Confining the equilibrium size of ²Σu⁺ in three electrons on four charges 3/4 (line)

Three electrons move in the continuum around fixed point charges: X(1), X(2), X(3) and X(4) lie on a line in that order, with spacing R. In atomic units Ĥ = h₁ + h₂ + h₃ + 1/r₁₂ + 1/r₁₃ + 1/r₂₃ + C/R, with h = −∇²/2 − (3/4)/r_X(1) − (3/4)/r_X(2) − (3/4)/r_X(3) − (3/4)/r_X(4). Here C/R is the centres' exact repulsion, so C is 3·(9/16)/1 + 2·(9/16)/2 + (9/16)/3 = 2.4375. The point group is D∞h, of whose rotations about the z axis only multiples of 45° are used to sort the states. E(R) is the lowest level in ²Σu⁺ (transforming like z). Where is its minimum, with the shape held fixed?

Bounds are rounded outwards (lower ones down, upper ones up), and each chord's constant term comes from its rounded slope. Gaps and percentages come from the printed numbers, and the gaps are rounded up.

At each size, h is replaced by certified lower bounds on its levels, and 1/r₁₂ by the smaller (Q r₁₂ Q)⁻¹ on a set Q of orbital pairs. That is Bazley's lower bound on E, and it also gives a ρ below the next level. A normalized ψ of K correlated Gaussians gives the upper bound λ, with residual r = (Ĥ − λ)ψ. For a shift c that makes Ĥ + c positive, (Ĥ − E)(Ĥ − ρ)/(Ĥ + c) ≥ 0. This weighted form of Temple's inequality puts E within the gap μ(ρ + c)/(ρ − λ) of λ, for a certified μ ≥ ⟨r|(Ĥ + c)⁻¹|r⟩, rounded up far enough to cover the rounding of λ. An uncertified scan with a small basis locates the well and guides the choice of sizes. At R = 1.75, where ρ = −1.045 and c = 4.388:

K | λ | weighted gap
16 | −1.185 | 0.0189·3.343/0.140 ≤ 0.452
32 | −1.190 | 0.00706·3.343/0.145 ≤ 0.163
64 | −1.1934 | 0.00209·3.343/0.1484 ≤ 0.0471
128 | −1.1941 | 0.000558·3.343/0.1491 ≤ 0.0126
256 | −1.19436 | 0.000130·3.343/0.14936 ≤ 0.00291

The well's lowest upper bound is U = −1.19436, at R = 1.75. Other sizes, each with its own c, can do with fewer Gaussians where they lie well above that:

R | Bazley | ρ | K | λ | weighted gap | best lower bound L | seconds
0.6 | −0.2382 | −0.218 | 16 | −0.181 | no bound | −0.2382 | 14
1.25 | −1.1626 | −1.002 | 256 | −1.12768 | 0.000106·4.648/0.12568 ≤ 0.00393 | −1.13161 | 220
1.58 | −1.2162 | −1.036 | 256 | −1.18889 | 0.000122·3.562/0.15289 ≤ 0.00285 | −1.19174 | 200
1.75 | −1.2211 | −1.045 | 256 | −1.19436 | 0.000130·3.343/0.14936 ≤ 0.00291 | −1.19727 | 200
1.95 | −1.2161 | −1.043 | 256 | −1.18946 | 0.000132·3.187/0.14646 ≤ 0.00288 | −1.19234 | 170
2.4 | −1.1749 | −1.035 | 256 | −1.15725 | 0.000141·2.89/0.12225 ≤ 0.00334 | −1.16059 | 180
4.3 | −1.0101 | −0.935 | 16 | −0.988 | 0.0212·2.629/0.053 ≤ 1.052 | −1.0101 | 11
9 | −0.8907 | −0.885 | 16 | −0.878 | no bound | −0.8907 | 18

Scaling lengths by R turns R²Ĥ into a kinetic energy plus R times a fixed potential, so R²E is concave and lies above its chords. Between sizes a and b, R²(E − U) is therefore at least its own chord less |U|(R − a)(b − R). Give each size with L > U the reach w = R√((L − U)/|U|), rounded down. By Cauchy–Schwarz, E stays above U between two sizes whose reaches add up to more than the step between them:

R | L − U | w | w + next w, against the step
0.6 | 0.95616 | 0.536 | 0.822 > 0.65
1.25 | 0.06275 | 0.286 | 0.36 > 0.33
1.58 | 0.00262 | 0.074 | —
1.75 | −0.00291 | no reach | —
1.95 | 0.00202 | 0.0801 | 0.4831 > 0.45
2.4 | 0.03377 | 0.403 | 2.083 > 1.9
4.3 | 0.18426 | 1.68 | 6.21 > 4.7
9 | 0.30366 | 4.53 | —

For small R, uniting the centres and dropping the electrons' repulsion (each at least a 1s level, charge 3) gives E ≥ −13.5 + 2.4375/R, which is at least 10.87 up to R = 0.1. Its reach there is 0.317, and 0.853 > 0.5 joins it to R = 0.6. Over R ≤ 9, then, E is lowest between R = 1.58 and 1.95 (±10%), which proves a local minimum. The chords there, rounded down to R²E ≥ 3.45256 − 4.06812R and 3.92165 − 4.33617R, keep E above −1.1984 and −1.1987, so that minimum is in [−1.1987, −1.19436]. Reaching R = 9 from there costs at least 0.30366. The minimum is between 0.35061 and 0.3550 below separated centres with one 1s electron on a charge 3/4, one 1s electron on another charge 3/4 and one 1s electron on another charge 3/4 (−9/32 − 9/32 − 9/32 = −0.84375), a depth known to ±0.62%. Other ways of breaking up, or of changing shape, may lie lower. Bazley's bounds alone first exceed U at R = 1.25 and 2.4, going outwards.